The one-dimensional soft-Coulomb model of [H–Li–H–H]²⁺

Four electrons on a continuous line repel by w(r) = 1/√(r² + 2.25), in atomic units. Fixed nuclei of charges 1, 3, 1 and 1 at x = −6, −2, 2 and 6 attract each with v(x) = −1/√((x + 6)² + 2.25) − 3/√((x + 2)² + 2.25) − 1/√((x − 2)² + 2.25) − 1/√((x − 6)² + 2.25). E is the lowest triplet, and E′ the second triplet. Nuclear repulsion is not included.

Bounds, including those on v and orbital energies, are rounded outwards (lower ones down, upper ones up). Gaps come from the printed numbers.

Cutting the line at ±16 with Neumann conditions can only lower E, and v ≥ −0.413 outside. With one, two, three or four electrons out there, their repulsion dropped and the rest bounded as below, the energy is at least −5.039 − 0.413 = −5.452, −3.948 − 2 × 0.413 = −4.774, −2.237 − 3 × 0.413 = −3.476 or −4 × 0.413 = −1.652. So a lower bound for |x| < 16 holds on the whole line, up to −5.452.

At the nuclei, v(−6) = −2/3 − 3/√18.25 − 1/√66.25 − 1/√146.25 = −1.574, v(−2) = −1/√18.25 − 2 − 1/√18.25 − 1/√66.25 = −2.591, v(2) = −1/√66.25 − 3/√18.25 − 2/3 − 1/√18.25 = −1.726 and v(6) = −1/√146.25 − 3/√66.25 − 1/√18.25 − 2/3 = −1.352. Inside the cuts, orbitals 1 to 5 have energies of at least −2.237, −1.740, −1.524, −1.339, −1.190. Dropping w gives E ≥ −2 × 2.237 − 1.740 − 1.524 = −7.738.

A preliminary trial state gives E ≤ −5.82. Bazley's inequality w ≥ P[P(w + c)⁻¹P]⁻¹P − c holds for any projection P and shift c > 0. If P keeps the orbital products with energy under the cutoff −5.82 + 6c, all others stay at or above −5.82, and a finite matrix gives the bound. Projected singly, the pairs in the orbitals (1,1,2,3), even or odd under exchange, would trade means for harmonic means:
pair | number | ⟨w⟩ | 1/⟨1/(w + 0.1)⟩ − 0.1
(1,1) even | 1 | 0.541 | 0.516
(1,2) odd | 1.5 | 0.413 − 0.054 ≈ 0.359 | 0.333
(1,2) even | 0.5 | 0.413 + 0.054 ≈ 0.467 | 0.424
(1,3) odd | 1.5 | 0.314 − 0.016 ≈ 0.298 | 0.273
(1,3) even | 0.5 | 0.314 + 0.016 ≈ 0.330 | 0.284
(2,3) odd | 1 | 0.334 − 0.088 ≈ 0.246 | 0.214
First order is about −7.738 + 0.541 + 1.5 × 0.359 + 0.5 × 0.467 + 1.5 × 0.298 + 0.5 × 0.330 + 0.246 ≈ −5.567. The cutoff −5.22 keeps 461 triplets and gives −5.832. The best trial state's main configurations in the first eight orbitals have these uncertified weights.
orbitals | energy | in that matrix's lowest state | in the best trial state
(1,1,2,3) | −2 × 2.237 − 1.740 − 1.524 = −7.738 | 0.3751 | 0.3744
(1,1,2,5) | −2 × 2.237 − 1.740 − 1.190 = −7.404 | 0.2269 | 0.2264
(1,1,3,4) | −2 × 2.237 − 1.524 − 1.339 = −7.337 | 0.2141 | 0.2139
(1,1,4,5) | −2 × 2.237 − 1.339 − 1.190 = −7.003 | 0.0827 | 0.0830
(1,1,2,4) | −2 × 2.237 − 1.740 − 1.339 = −7.553 | 0.0543 | 0.0540
(1,2,3,4) | −2.237 − 1.740 − 1.524 − 1.339 = −6.840 | 0.0094 | 0.0097
(1,2,3,5) | −2.237 − 1.740 − 1.524 − 1.190 = −6.691 | 0.0085 | 0.0088
all others | – | 0.0290 | 0.0298

Rayleigh–Ritz with walls at ±16 gives upper bounds, and gaps are relative to w's effect, 1.91.
c | cutoff | Neumann states | lower | upper | gap | time
0.1 | −5.22 | 461 | −5.8319 | −5.8294 | 0.13% | 0.28 s
0.2 | −4.62 | 1110 | −5.83067 | −5.82968 | 0.052% | 0.97 s
So −5.83067 ≤ E ≤ −5.82968. The trial state has ⟨Σw⟩ ≈ 1.63 and largest natural occupations 1.986, 0.995, 0.994, 0.015, with 0.78, 2.05, 0.71 and 0.46 electrons nearest to x = −6, −2, 2 and 6.

The same method encloses the other state.
state | bound without w (inside the cuts) | main orbitals and weight | lower | upper | minus E
second triplet | −7.553 | (1,1,2,4), 26% | −5.7170 | −5.7159 | [0.11268, 0.11477]

Moving the four nuclei gives:
spacings | nuclear repulsion | that plus E | E′ − E
3, 3, 3 | 7w(3) + 4w(6) + w(9) = 2.8434 | [−3.5590, −3.5573] | [0.1781, 0.1814]
3.5, 3.5, 3.5 | 7w(3.5) + 4w(7) + w(10.5) = 2.4913 | [−3.6028, −3.6012] | [0.1405, 0.1448]
4, 4, 4 | 7w(4) + 4w(8) + w(12) = 2.212702 | [−3.61797, −3.61697] | [0.11268, 0.11477]
4.5, 4.5, 4.5 | 7w(4.5) + 4w(9) + w(13.5) = 1.9877 | [−3.6220, −3.6193] | [0.0905, 0.0958]
5.5, 5.5, 5.5 | 7w(5.5) + 4w(11) + w(16.5) = 1.6485 | [−3.6186, −3.6136] | [0.0681, 0.0779]
So along this path the total has a local minimum between (4, 4, 4) and (5.5, 5.5, 5.5).